Error bounds on the occupation of 11a′ in CH₂Cl⁻

CH₂Cl⁻ has the mirror plane yz, with z pointing from C to Cl and the CH₂ bisector tilted by ω from −z towards +y. It has C–H = 1.13 Å, C–Cl = 2.00 Å, ∠HCH = 99° and ω = 80°. Ĥ is the Coulomb Hamiltonian of 14 electrons (12 more are frozen) in 10 orbitals: 6a′² 7a′² 2a″² 8a′² 9a′² 3a″² 10a′² of Hartree–Fock (RHF) in aug-cc-pVDZ, and the 3 virtual combinations closest to the STO-3G space. Its rounded integrals define a finite-basis problem, not the continuum one. Energies are in mEh, with totals counted from E(RHF) = −498.473 Eh. The Fock levels are 6a′ −839 (86% on Cl), 7a′ −624 (49% on C), 2a″ −317, 8a′ −263 (66% on Cl), 9a′ −226 (88% on Cl), 3a″ −198 (84% on Cl), 10a′ −103 (75% on C), 11a′ 516 (76% on C), 4a″ 820 (52% on C) and 12a′ 869. Percentages are uncertified weights of orbitals on sets of like atoms and, below, of vectors in excitations i → a of the RHF determinant (only the largest are listed).

ψ is the lowest of 2528 ¹A′ states (in Cs), and A is the occupation of 11a′, the number of electrons in that orbital. Operators are projected on these states. Atomic orbitals are the valence STO-3G functions, projected on the active orbitals and Löwdin-orthogonalized. Enclose ⟨A⟩ in ψ from the means E, a and standard deviations σ, Δ of Ĥ, A in trial states φ: configuration interaction truncated by excitation rank. A sharp floor under the second level may be used. Bounds are rounded outwards. Widths are taken from the printed bounds; other table entries, intermediate steps and diagnostics use unrounded values.

As an exception, ratios quoted in the text come from the printed numbers. Bounds on sin θ are rounded up, and the worst-case cos θ down.

The one-electron matrix of A has the rounded eigenvalues 0 (×9), 1. Filling the unrounded ones from either end with 7 pairs gives A₋ = 0 ≤ A ≤ A₊ = 2. The determinant is an eigenstate of A, with Δ = 0, and its σ² = 300² is 12% 7a′ 2a″ → 4a″ 12a′, 10% 2a″² → 4a″² and 7.2% 7a′² → 12a′². The second ¹A′ level (92% 10a′ → 11a′), rounded down, is β = 191. A verified Cholesky factorization of Ĥ − β plus a rank-one term proves that only ψ lies below it (this step needs the whole matrix, and is not timed below).

Write ψ = φ cos θ + χ sin θ, with χ ⊥ φ. Any admixture of levels above β adds to the spread of φ's energy, so (Temple, Eckart) tan θ ≤ σ/(β − E), which for CISD is 73.70/(191 + 55.7): at worst, sin θ = 0.2863 and cos θ = 0.9581. If B ⪰ 0 has mean b in φ, Cauchy–Schwarz gives ⟨B⟩ ≥ ⟨ψ|B|φ⟩²/b ≥ (b cos θ − Δ sin θ)²/b for a positive bracket (Weinhold). Here a = 0.028 and Δ = 0.2249. For B = A the bracket is 0.028×0.9581 − 0.2249×0.2863 = −0.038, which adds nothing to A₋. For B = 2 − A the bracket is 1.972×0.9581 − 0.2249×0.2863 = 1.825, so ⟨A⟩ ≤ 2 − 1.825²/1.972 ≈ 0.32.

The same steps for each trial state, with the milliseconds taken to find it, give:
φ | dimension | ms | E | σ | a | Δ | sin θ ≤ | lower | upper
RHF | 1 | <0.1 | 0.0 | 300 | 0.000 | 0 | 0.844 | A₋ | 1.43
CISD | 136 | 2 | −55.7 | 73.7 | 0.028 | 0.225 | 0.287 | A₋ | 0.32
CISDT | 604 | 33 | −56.2 | 63.1 | 0.030 | 0.231 | 0.248 | A₋ | 0.26
CISDTQ | 1528 | 650 | −57.6 | 11.0 | 0.032 | 0.241 | 0.0442 | 0.014 | 0.058
CISDTQ5 | 2268 | 2400 | −57.6 | 5.36 | 0.032 | 0.241 | 0.0216 | 0.022 | 0.044

The width at CISDTQ5 is 68% of 0.0324, the distance from RHF's 0 to the uncertified true 0.0324.

Diagonalization (uncertified) gives E₀ = −57.59 and ⟨A⟩ = 0.0324, and locates the slack. For some of the trial states, the table compares the bound on sin θ that an exact E₀ would allow with the true value, and then shows what the error χ is made of and how much it changes ⟨A⟩:
φ | E − E₀ | Eckart's √((E − E₀)/(β − E₀)) | true sin θ | χ | cosine of χ and (A − a)φ | linear term, sin 2θ ⟨χ, Aφ⟩ | ⟨A⟩ − a
CISD | 1.9 | 0.088 | 0.028 | 59% quadruples | 0.24 | 0.0030 | 0.0042
CISDT | 1.4 | 0.074 | 0.023 | 92% quadruples | 0.18 | 0.0018 | 0.0025
CISDTQ | 0.029 | 0.011 | 0.0027 | 76% 5-fold excitations | 0.061 | 7.9×10⁻⁵ | 9.3×10⁻⁵
CISDTQ5 | 0.0065 | 0.0052 | 0.0012 | 98% 6-fold excitations | 0.029 | 1.7×10⁻⁵ | 2.0×10⁻⁵

At CISDT, the bound on sin θ is 11 times the truth: it allows for an error only 249 above E₀, while the root-mean-square excitation is 2800. For CISDT, (A − a)φ is 95% doubles and χ mainly quadruples, and taking the two as parallel overstates the linear term 5.6-fold.

With CISDTQ5's sin θ ≤ 0.0216, other observables are bounded too:
observable | range | RHF | a | Δ | lower | upper
valence population of Cl, the number of electrons in its atomic orbitals | [2, 8] | 7.514 | 7.470 | 0.571 | 7.442 | 7.495
dipole moment μ_y, Σqy over all charges q, about the centre of nuclear charge (in D) | [−17.2, 13.9] | 1.67 | 1.60 | 3.17 | 1.45 | 1.75

Varying C–Cl, with new orbitals, CISDTQ5 gives:
C–Cl | β − E | σ | sin θ ≤ | range | a | Δ | lower | upper
1.70 Å | 379 | 5.10 | 0.0135 | [0, 2] | 0.022 | 0.197 | 0.017 | 0.028
2.00 Å | 249 | 5.36 | 0.0216 | [0, 2] | 0.032 | 0.241 | 0.022 | 0.044
2.30 Å | 181 | 5.37 | 0.0298 | [0, 2] | 0.036 | 0.257 | 0.022 | 0.054
2.70 Å | 141 | 5.90 | 0.0418 | [0, 2] | 0.040 | 0.275 | 0.020 | 0.067
3.20 Å | 126 | 6.51 | 0.0517 | [0, 2] | 0.047 | 0.300 | 0.020 | 0.083